Both bounds from the moments of r₁₂: masses 1 and 1 with the repulsion e^(−r)/(6r)

In the 3D continuum, two particles around a fixed centre have, in scaled units,
H = p₁²/2 + p₂²/2 − 1/r₁ − 1/r₂ + V, with V = e^(−r₁₂)/(6r₁₂).
Bound the lowest energy E.

Final and intermediate bounds are rounded outwards (lower ones down, upper ones up), with their terms rounded in the safe direction and Δ down. Gaps come from the printed bounds.

1. The bare state. Without V the ground state is φ = exp(−r₁ − r₂), at −1, and the next level is 3/8 higher. That alone gives E ≥ −1. Convolving the two clouds gives u = r₁₂ the density (u²/2 + u³ + 2u⁴/3)e^(−2u), so
⟨u⟩ = 35/16, ⟨u²⟩ = 6, ⟨u³⟩ = 315/16, ⟨u⁴⟩ = 75;
⟨ue^(u)⟩ = 107, ⟨u²e^(u)⟩ = 612, ⟨u³e^(u)⟩ = 4140, ⟨u⁴e^(u)⟩ = 32280, ⟨u⁵e^(u)⟩ = 284760;
⟨e^(−u)/u⟩ = 29/162, ⟨e^(−u)⟩ = 43/243, ⟨ue^(−u)⟩ = 179/729, ⟨u²e^(−u)⟩ = 316/729, ⟨u³e^(−u)⟩ = 2020/2187.

2. Lower bounds. For any f(u), write ⟨f⟩φ as fφ plus a part orthogonal to φ. A state's overlap with the first is limited by its ⟨V⟩, and with the second by its excitation energy, through Cauchy–Schwarz. So E ≥ −1 + Δ whenever 0 < Δ < 3/8 and ⟨f⟩²/Δ ≥ ⟨f²/V⟩ + Var f/(3/8 − Δ).
f = 1 is Bazley's choice: ⟨1/V⟩ ≤ 642 allows Δ = 0.00155, so E ≥ −0.99845.
f = 1 − 0.13u: f² = 1 − 0.26u + 0.0169u², ⟨f⟩ ≥ 0.71562, ⟨f²/V⟩ ≤ 107.08 and Var f ≤ 0.02054. As 0.71562²/0.00478 ≥ 107.08 + 0.02054/(3/8 − 0.00478), E ≥ −0.99522.
f = 1 − 0.27u + 0.0163u²: f² = 1 − 0.54u + 0.1055u² − 0.008802u³ + 0.00026569u⁴, ⟨f⟩ ≥ 0.50717, ⟨f²/V⟩ ≤ 28.916 and Var f ≤ 0.04117. As 0.50717²/0.00886 ≥ 28.916 + 0.04117/(3/8 − 0.00886), E ≥ −0.99114.

3. Upper bounds. The trial state g(u)φ lies ⟨g′² + Vg²⟩/⟨g²⟩ above −1.
g = 1: E ≤ −1 + 0.029836 ≤ −0.97016.
g = 1 + 0.04u: g² = 1 + 0.08u + 0.0016u² and g′² = 0.0016, so E ≤ −1 + (0.0016 + 0.032261)/1.1846 ≤ −0.97141.
g = 1 + 0.05u − 0.003u²: g² = 1 + 0.1u − 0.0035u² − 0.0003u³ + 0.000009u⁴ and g′² = 0.0025 − 0.0006u + 0.000036u², so E ≤ −1 + (0.001404 + 0.032622)/1.1925 = −3643/3750 ≤ −0.97146.

Result: −0.99114 ≤ E ≤ −0.97146. Relative to the trial energy's rise above step 1, 0.02854, the gaps are 94.6% (constant f), 83.3% (linear f) and 69.0% (quadratic f).

Second case. Two particles around a fixed centre have, in scaled units,
H = p₁²/2 + p₂²/2 − 1/r₁ − 1/r₂ + V, with V = e^(−r₁₂)/(10r₁₂).

1. The bare state. As in the last case.

2. Lower bounds. Now E ≥ −1 + Δ whenever 0 < Δ < 3/8 and ⟨f⟩²/Δ ≥ ⟨f²/V⟩ + Var f/(3/8 − Δ).
f = 1 is Bazley's choice: ⟨1/V⟩ ≤ 1070 allows Δ = 0.00093, so E ≥ −0.99907.
f = 1 − 0.13u: f² = 1 − 0.26u + 0.0169u², ⟨f⟩ ≥ 0.71562, ⟨f²/V⟩ ≤ 178.46 and Var f ≤ 0.02054. As 0.71562²/0.00286 ≥ 178.46 + 0.02054/(3/8 − 0.00286), E ≥ −0.99714.
f = 1 − 0.27u + 0.0163u²: f² = 1 − 0.54u + 0.1055u² − 0.008802u³ + 0.00026569u⁴, ⟨f⟩ ≥ 0.50717, ⟨f²/V⟩ ≤ 48.194 and Var f ≤ 0.04117. As 0.50717²/0.00532 ≥ 48.194 + 0.04117/(3/8 − 0.00532), E ≥ −0.99468.

3. Upper bounds. The trial state g(u)φ lies ⟨g′² + Vg²⟩/⟨g²⟩ above −1.
g = 1: E ≤ −1 + 0.017902 ≤ −0.98209.
g = 1 + 0.02u: g² = 1 + 0.04u + 0.0004u² and g′² = 0.0004, so E ≤ −1 + (0.0004 + 0.018619)/1.0899 ≤ −0.98254.
g = 1 + 0.03u − 0.002u²: g² = 1 + 0.06u − 0.0031u² − 0.00012u³ + 0.000004u⁴ and g′² = 0.0009 − 0.00024u + 0.000016u², so E ≤ −1 + (0.000471 + 0.018883)/1.1105 ≤ −0.98257.

Result: −0.99468 ≤ E ≤ −0.98257. Relative to the trial energy's rise above step 1, 0.01743, the gaps are 94.7% (constant f), 83.6% (linear f) and 69.5% (quadratic f).

Third case. Two particles around a fixed centre have, in scaled units,
H = p₁²/2 + p₂²/2 − 1/r₁ − 1/r₂ + V, with V = e^(−r₁₂)/(20r₁₂).

1. The bare state. As in the last case.

2. Lower bounds. Now E ≥ −1 + Δ whenever 0 < Δ < 3/8 and ⟨f⟩²/Δ ≥ ⟨f²/V⟩ + Var f/(3/8 − Δ).
f = 1 is Bazley's choice: ⟨1/V⟩ ≤ 2140 allows Δ = 0.000467, so E ≥ −0.999533.
f = 1 − 0.13u: f² = 1 − 0.26u + 0.0169u², ⟨f⟩ ≥ 0.71562, ⟨f²/V⟩ ≤ 356.92 and Var f ≤ 0.02054. As 0.71562²/0.001434 ≥ 356.92 + 0.02054/(3/8 − 0.001434), E ≥ −0.998566.
f = 1 − 0.27u + 0.0163u²: f² = 1 − 0.54u + 0.1055u² − 0.008802u³ + 0.00026569u⁴, ⟨f⟩ ≥ 0.50717, ⟨f²/V⟩ ≤ 96.387 and Var f ≤ 0.04117. As 0.50717²/0.002665 ≥ 96.387 + 0.04117/(3/8 − 0.002665), E ≥ −0.997335.

3. Upper bounds. The trial state g(u)φ lies ⟨g′² + Vg²⟩/⟨g²⟩ above −1.
g = 1: E ≤ −1 + 0.0089507 ≤ −0.991049.
g = 1 + 0.01u: g² = 1 + 0.02u + 0.0001u² and g′² = 0.0001, so E ≤ −1 + (0.0001 + 0.0091288)/1.0443 ≤ −0.991162.
A quadratic term would gain less than 0.00002 (uncertified).

Result: −0.997335 ≤ E ≤ −0.991162. Relative to the trial energy's rise above step 1, 0.008838, the gaps are 94.7% (constant f), 83.8% (linear f) and 69.8% (quadratic f).